Ground-state bootstrap of two coupled Kerr oscillators with one-photon driving

Bosonic modes a and b have, with no cut-off on the number of quanta,
  H = a†²a² − a†a + 2(a† + a) + b†²b² − 3b†b − (a†b + b†a).
Bound its lowest eigenvalue E₀ on both sides.

Bounds, including derived ones, are rounded outwards (lower ones down, upper ones up). Widths and growth factors come from the printed numbers, and keep two significant digits.

Means are taken in a ground state, averaged over complex conjugation, so they are real. The equations of motion are
  [a, H] = 2a†a² − a − b + 2
  [b, H] = 2b†b² − a − 3b
Stationarity, ⟨[O, H]⟩ = 0, gives
  O = a: 2⟨a†a²⟩ − ⟨a⟩ − ⟨b⟩ + 2 = 0
  O = b: 2⟨b†b²⟩ − ⟨a⟩ − 3⟨b⟩ = 0
  O = a²: 4⟨a†a³⟩ − 2⟨ab⟩ + 4⟨a⟩ = 0
  O = a†b: −2⟨a†b†a²⟩ + 2⟨b†²ab⟩ − ⟨a†a⟩ − 2⟨b†a⟩ + ⟨b†b⟩ − 2⟨b⟩ = 0
  O = ab: 2⟨a†a²b⟩ + 2⟨b†ab²⟩ − ⟨a²⟩ − 4⟨ab⟩ − ⟨b²⟩ + 2⟨b⟩ = 0
No operator lowers the ground energy, so ⟨O†[H, O]⟩ ≥ 0:
  O = a: −2⟨a†²a²⟩ + ⟨a†a⟩ + ⟨b†a⟩ − 2⟨a⟩ ≥ 0
  O = a†: 2⟨a†²a²⟩ + 3⟨a†a⟩ − ⟨b†a⟩ + 2⟨a⟩ − 1 ≥ 0
  O = b: −2⟨b†²b²⟩ + ⟨b†a⟩ + 3⟨b†b⟩ ≥ 0
  O = b†: 2⟨b†²b²⟩ − ⟨b†a⟩ + ⟨b†b⟩ − 3 ≥ 0
  O = a†a: ⟨b†a⟩ − 2⟨a⟩ ≥ 0
  O = a†b: 2⟨a†²b†a²b⟩ − 2⟨a†b†²ab²⟩ + ⟨a†b†a²⟩ + 6⟨a†b†ab⟩ − ⟨b†²ab⟩ − 2⟨b†²b²⟩ + 2⟨b†ab⟩ + ⟨b†a⟩ + 2⟨b†b⟩ ≥ 0

For a short certificate, H equals −12 + v†Gv, where the positive pivots of G's Gaussian elimination show that it is a sum of squares:
  v = (b†b, a†a, b, a, b†, a†, 1), G = [1, 0, −0.3322, 0.1871, 0.3322, −0.1871, −2.384; 0, 1, 0.1924, −0.5818, −0.1924, 0.5818, −2.027; −0.3322, 0.1924, 0.5576, −0.7798, 0, −0.0014, 0.0883; 0.1871, −0.5818, −0.7798, 1.5562, 0.0014, 0, 1.782; 0.3322, −0.1924, 0, 0.0014, 0.2104, −0.2202, −0.4205; −0.1871, 0.5818, −0.0014, 0, −0.2202, 0.4978, −0.3638; −2.384, −2.027, 0.0883, 1.782, −0.4205, −0.3638, 11.2918], pivots ≈ 1.0, 1.0, 0.41, 0.29, 0.0031, 0.0036, 0.064
So E₀ ≥ −12.

By themselves, squares O†O with O above degree 2 add nothing, since their leading terms can't cancel. They count in the rows that impose both ⟨O†O⟩ ≥ 0 and ⟨O†[H, O]⟩ ≥ 0. The table has the least and greatest ⟨H⟩ that the constraints allow, for all O up to a degree, from exactly checked semidefinite duals. The width between them is relative to 1.93, the best upper bound's gain over the best coherent state, whose energy is about −9.723.

constraints | free moments | lower | upper | width | seconds
squares only | 37 | −11.669 | none | — | 0.03
both, degree 2 | 51 | −11.668 | −8.44 | 1.7 | 0.08
both, degree 3 | 120 | −11.65226 | −11.636 | 0.0084 | 1
both, degree 4 | 228 | −11.65196117 | −11.65196078 | 2.0×10⁻⁷ | 23

A trial state with 30 oscillator states a mode gives E₀ ≤ −11.65196116. With constraints left out at degree 3, each bound's distance from the opposite end of the best interval, [−11.65196117, −11.65196116], grows by the factor in brackets:

restriction | lower | upper
O above degree 2 only annihilates | −11.6607 (×29) | −9.94 (×110)
O above degree 2 has at most one creation operator | −11.6570 (×17) | −11.00 (×41)
no O above degree 2 mixes modes | −11.6543 (×7.8) | −11.39 (×16)
⟨O†[H, O]⟩ ≥ 0 only to degree 2, stationarity kept | −11.6539 (×6.5) | −11.10 (×35)
⟨O†O⟩ only to degree 2 | −11.6607 (×29) | −11.50 (×9.5)

With ⟨H⟩ at most the trial state's energy, the constraints bound other means, beside uncertified values.

mean of | certified at degree 3 | an optimum with squares only
a†a | [2.01488, 2.01519] | 2.02
b†b | [2.3685, 2.3702] | 2.37
a†²a² | [2.9729, 2.9740] | 2.96
a† + a | [−2.68080, −2.68034] | −2.68
a†² + a² | [2.80581, 2.80660] | 2.79
a†b + b†a | [3.9910, 3.9936] | 3.98
a†b† + ab | [3.1440, 3.1467] | 3.10
a†b†ab | [4.5288, 4.5319] | 4.54

The best coherent state, rounded to a = −1.3 and b = −1.4, gives E₀ ≤ −9.712. The ratio ⟨a†²a²⟩/⟨a†a⟩² is in [0.7320, 0.7326], so the number distribution is narrower than Poisson's. The variance of a + a† is in [0.6488, 0.6528], below the vacuum's 1. The covariance of a†a and b†b is negative, in [−0.2477, −0.2403].